Quenched free energy of a disordered interface between two walls

An interface has heights 0 to 3, and at each step stays level, with weight x, or moves by one. It then gains the weight u at height 0 or v at height 3. Steps are independently of type A with u = 3 or B with u = 6, equally likely, and x = 3 and v = 1 throughout. Bound γ = lim ⟨ln Z⟩/N = −βf per step.

Bounds are rounded outwards (lower ones down, upper ones up), as are the least and greatest ratios below. Gaps come from the printed numbers.

The state is the height. From the old state (row) to the new (column), the transfer matrices are A = [9 1 0 0; 3 3 1 0; 0 1 3 1; 0 0 1 3] and B = [18 1 0 0; 6 3 1 0; 0 1 3 1; 0 0 1 3].

By Jensen, averaging Z itself bounds γ from above: (1/2)A + (1/2)B = [27 2 0 0; 9 6 2 0; 0 2 6 2; 0 0 2 6]/2 has the characteristic polynomial 2λ⁴ − 45λ³ + 284λ² − 663λ + 495 and top eigenvalue 13.9158, so γ ≤ 2.6331. Multiplying each type's matrix by some c > 0 only adds ⟨ln c⟩ to γ, but can improve this annealed bound (Morita). Annealing shifts the types' frequencies to 0.340 and 0.660, and c = (2, 1) counters that. It gives [36 3 0 0; 12 9 3 0; 0 3 9 3; 0 0 3 9]/2, with eigenvalue 18.6436, and subtracting (1/2) ln 2 leaves γ ≤ 2.5790. Such weights on runs of 2, 3 and 4 steps give 2.5788218, 2.5788218 and 2.5788218. From below, ln Z is convex in the entries' logarithms, so each entry may be replaced by its geometric mean: [12.728 1 0 0; 4.2426 3 1 0; 0 1 3 1; 0 0 1 3] has eigenvalue 13.1501, and γ ≥ 2.5764.

End the product of matrices with the column e = (2, 4, 2, 1), which doesn't change γ. A step M after the k steps W multiplies Z by a weighted mean of the ratios of WMe's components to We's, whatever came earlier. So the mean logarithms of the least and greatest ratio bound γ.
k = 0: Ae = (22, 20, 11, 5): 5 to 11; Be = (40, 26, 11, 5): 5 to 20. So ln 5 ≤ γ ≤ (1/2) ln 11 + (1/2) ln 20, or 1.609 ≤ γ ≤ 2.697.
k = 1: AAe = (218, 137, 58, 26): 26/5 to 109/11; ABe = (386, 209, 64, 26): 26/5 to 193/11; BAe = (416, 203, 58, 26): 26/5 to 52/5; BBe = (746, 329, 64, 26): 26/5 to 373/20. So ln(26/5) ≤ γ ≤ (1/4) ln(109/11) + (1/4) ln(193/11) + (1/4) ln(52/5) + (1/4) ln(373/20), or 1.648 ≤ γ ≤ 2.607.
k = 2: AAAe = (2099, 1123, 337, 136): 68/13 to 9.629; AABe = (3683, 1849, 427, 142): 71/13 to 16.895; ABAe = (3947, 1915, 403, 136): 68/13 to 10.226; ABBe = (7043, 3289, 547, 142): 71/13 to 18.247; BAAe = (4061, 1777, 337, 136): 68/13 to 9.763; BABe = (7157, 3007, 427, 142): 71/13 to 17.205; BBAe = (7691, 3163, 403, 136): 68/13 to 10.310; BBBe = (13757, 5527, 547, 142): 71/13 to 18.442. The unrounded ratios give 1.676 ≤ γ ≤ 2.587.
k = 3: AAAAe = (20014, 10003, 2270, 745): 745/136 to 9.536; AAABe = (34996, 17023, 3272, 853): 853/136 to 16.673; AABAe = (37438, 17989, 3260, 811): 811/142 to 10.166; AABBe = (66676, 31543, 5072, 973): 973/142 to 18.104; ABAAe = (38326, 17851, 2924, 745): 745/136 to 9.711; ABABe = (67420, 30919, 4430, 853): 853/136 to 17.082; ABBAe = (72382, 32965, 4508, 811): 811/142 to 10.278; ABBBe = (129340, 58399, 7310, 973): 973/142 to 18.365; BAAAe = (38905, 16300, 2270, 745): 745/136 to 9.581; BAABe = (68143, 28072, 3272, 853): 853/136 to 16.780; BABAe = (72961, 29830, 3260, 811): 811/142 to 10.195; BABBe = (130063, 52672, 5072, 973): 973/142 to 18.173; BBAAe = (74875, 30034, 2924, 745): 745/136 to 9.736; BBABe = (131833, 52390, 4430, 853): 853/136 to 17.142; BBBAe = (141601, 56038, 4508, 811): 811/142 to 10.294; BBBBe = (253153, 99670, 7310, 973): 973/142 to 18.402. The unrounded ratios give 1.800 ≤ γ ≤ 2.582.

Gaps are relative to the plain annealed bound's excess over the last row's midpoint, 0.0543.
k | sequences | γ ≥ | γ ≤ | gap | time
3 | 16 | 1.800 | 2.582 | 1440% | <0.01 s
4 | 32 | 2.039 | 2.580 | 996% | <0.01 s
5 | 64 | 2.288 | 2.580 | 538% | <0.01 s
6 | 128 | 2.451 | 2.579 | 236% | <0.01 s
7 | 256 | 2.529 | 2.579 | 92% | <0.01 s
8 | 512 | 2.560 | 2.579 | 35% | <0.01 s
10 | 2,048 | 2.5766 | 2.5789 | 4.2% | 0.01 s
12 | 8,192 | 2.57855 | 2.57883 | 0.52% | 0.05 s
14 | 32,768 | 2.578790 | 2.578822 | 0.059% | 0.2 s
16 | 131,072 | 2.5788179 | 2.5788218 | 0.0072% | 0.7 s
18 | 524,288 | 2.57882127 | 2.57882172 | 0.00083% | 3 s

The periodic chain AB = [168 12 1 0; 72 13 6 1; 6 6 11 6; 0 1 6 10] grows at 2.5780 per step, below γ. Long pure stretches, with eigenvalues 9.4749 and 18.3915, give 2.5803, above γ.